Frustrating spins 1/2 on a polyhedron of 3 triangles, 2 quadrilaterals and 1 pentagon

All 7 sites have spin s = 1/2. H = Σ J Sᵢ·Sⱼ over 11 bonds:
J = 1 on 1–3, 2–3, 3–4, 4–6, 5–6, 6–7
J = x on 1–2, 1–5, 2–7, 4–5, 4–7
As x rises from 0, bound the first point x* at which the ground state's total spin changes.

Bounds are rounded outwards (lower ones down, upper ones up), and the intercepts and slopes of the states' lines are rounded up. Percentages come from the printed bounds.

Write H = A + xB. For x ≤ 0, Lieb–Mattis applies to the sublattices {1,2,4,5,7} and {3,6}, of spins 5×1/2 = 5/2 and 2×1/2 = 1, so S = 3/2. Let E be the lowest energy with S = 3/2, and F that of the other 3 sectors. Certified diagonalization (<0.1 s) gives, at x = 0:
S | multiplets | energy ≥ | slope ⟨B⟩ ≤
1/2 | 14 | −2.273 | −0.178
3/2 | 14 | −2.455 | 1.070
5/2 | 6 | −0.708 | 1.156
7/2 | 1 | 1.499 | 1.251

Split B into solvable pieces, with S(…) summing spins:
  0.5 S₁·S(2,5) ≥ −0.5×(1/2)×(1 + 1) = −0.5; likewise S₂·S(1,7)
  0.5 S₄·S(5,7) ≥ −0.5×(1/2)×(1 + 1) = −0.5
  0.5 S₅·S(1,4) ≥ −0.5×(1/2)×(1 + 1) = −0.5; likewise S₇·S(2,4)
Pairs in several pieces get their full J: 2×0.5 = 1 on 1–2, 1–5, 4–5 (and pairs equivalent by symmetry). So B ≥ −2×0.5 − 0.5 − 2×0.5 = −2.5. By Weyl, F ≥ −2.273 − 2.5x while E's state at x = 0 gives E ≤ −2.454 + 1.07x, so x* ≥ 0.181/3.57 ≥ 0.0507.

E and F are concave, so they lie above their chords and below their states' lines ⟨A⟩ + x⟨B⟩. The spin holds while one of E's lines is under F's chords, and has changed once one of F's lines is under E's chords. A coarse scan first finds the spin changed at x = 0.5, so start there.
x = 0.5: E ≥ −1.97 with line −2.36 + 0.782x, and F ≥ −2.578 (S = 1/2) with line −2.069 − 1.015x.
  −2.454 + 1.07x minus F's chord is −0.181 at 0 and 0.659 at 0.5, so x* ≥ 0.5×0.181/0.84 ≥ 0.107.
  S = 1/2's line from x = 0, −2.272 − 0.178x, minus E's chord is 0.183 at 0 and −0.391 at 0.5, so x* ≤ 0.5×0.183/0.574 ≤ 0.160.
x = 0.13: E ≥ −2.318 with line −2.451 + 1.035x, and F ≥ −2.311 (S = 1/2) with line −2.257 − 0.402x.
  [0, 0.13] is safe: at worst, at 0.13, −2.316 < −2.311.
  −2.451 + 1.035x minus F's chord is −0.00545 at 0.13 and 0.6445 at 0.5, so x* ≥ 0.13 + 0.37×0.00545/0.64995 ≥ 0.1331.
  −2.257 − 0.402x minus E's chord is 0.00874 at 0.13 and −0.488 at 0.5, so x* ≤ 0.13 + 0.37×0.00874/0.49674 ≤ 0.1366.
x = 0.138: E ≥ −2.309 with line −2.4512 + 1.0315x, and F ≥ −2.3136 (S = 1/2) with line −2.256 − 0.4166x.
  −2.4512 + 1.0315x minus F's chord is −0.006105 at 0.13 and 0.004747 at 0.138, so x* ≥ 0.13 + 0.008×0.006105/0.010852 ≥ 0.1345.
  −2.256 − 0.4166x minus E's chord is 0.007842 at 0.13 and −0.0044908 at 0.138, so x* ≤ 0.13 + 0.008×0.007842/0.0123328 ≤ 0.1351.
x = 0.1348: E ≥ −2.3123 with line −2.4514 + 1.0326x, and F ≥ −2.3122 (S = 1/2) with line −2.2568 − 0.4108x.
  [0.13, 0.1348] is safe: at worst, at 0.1348, −2.312205 < −2.312200.
  −2.4514 + 1.0326x minus F's chord is −0.00000552 at 0.1348 and 0.0046988 at 0.138, so x* ≥ 0.1348 + 0.0032×0.00000552/0.00470432 ≥ 0.1348.
  −2.2568 − 0.4108x minus E's chord is 0.00012416 at 0.1348 and −0.0044904 at 0.138, so x* ≤ 0.1348 + 0.0032×0.00012416/0.00461456 ≤ 0.1349.

So 0.1348 ≤ x* ≤ 0.1349. The width is 0.074% of the lower end, and Weyl's bound reached 38% of that end. To first order in x, S = 1/2 would cross at (−2.273 + 2.455)/(1.07 + 0.178) ≈ 0.146. Classical spins start to cant near 0.127. Further diagonalization finds a ground state with S = 1/2 at x = 0.136, 0.5, 1, 1.5, 2, 3, 5 and 10.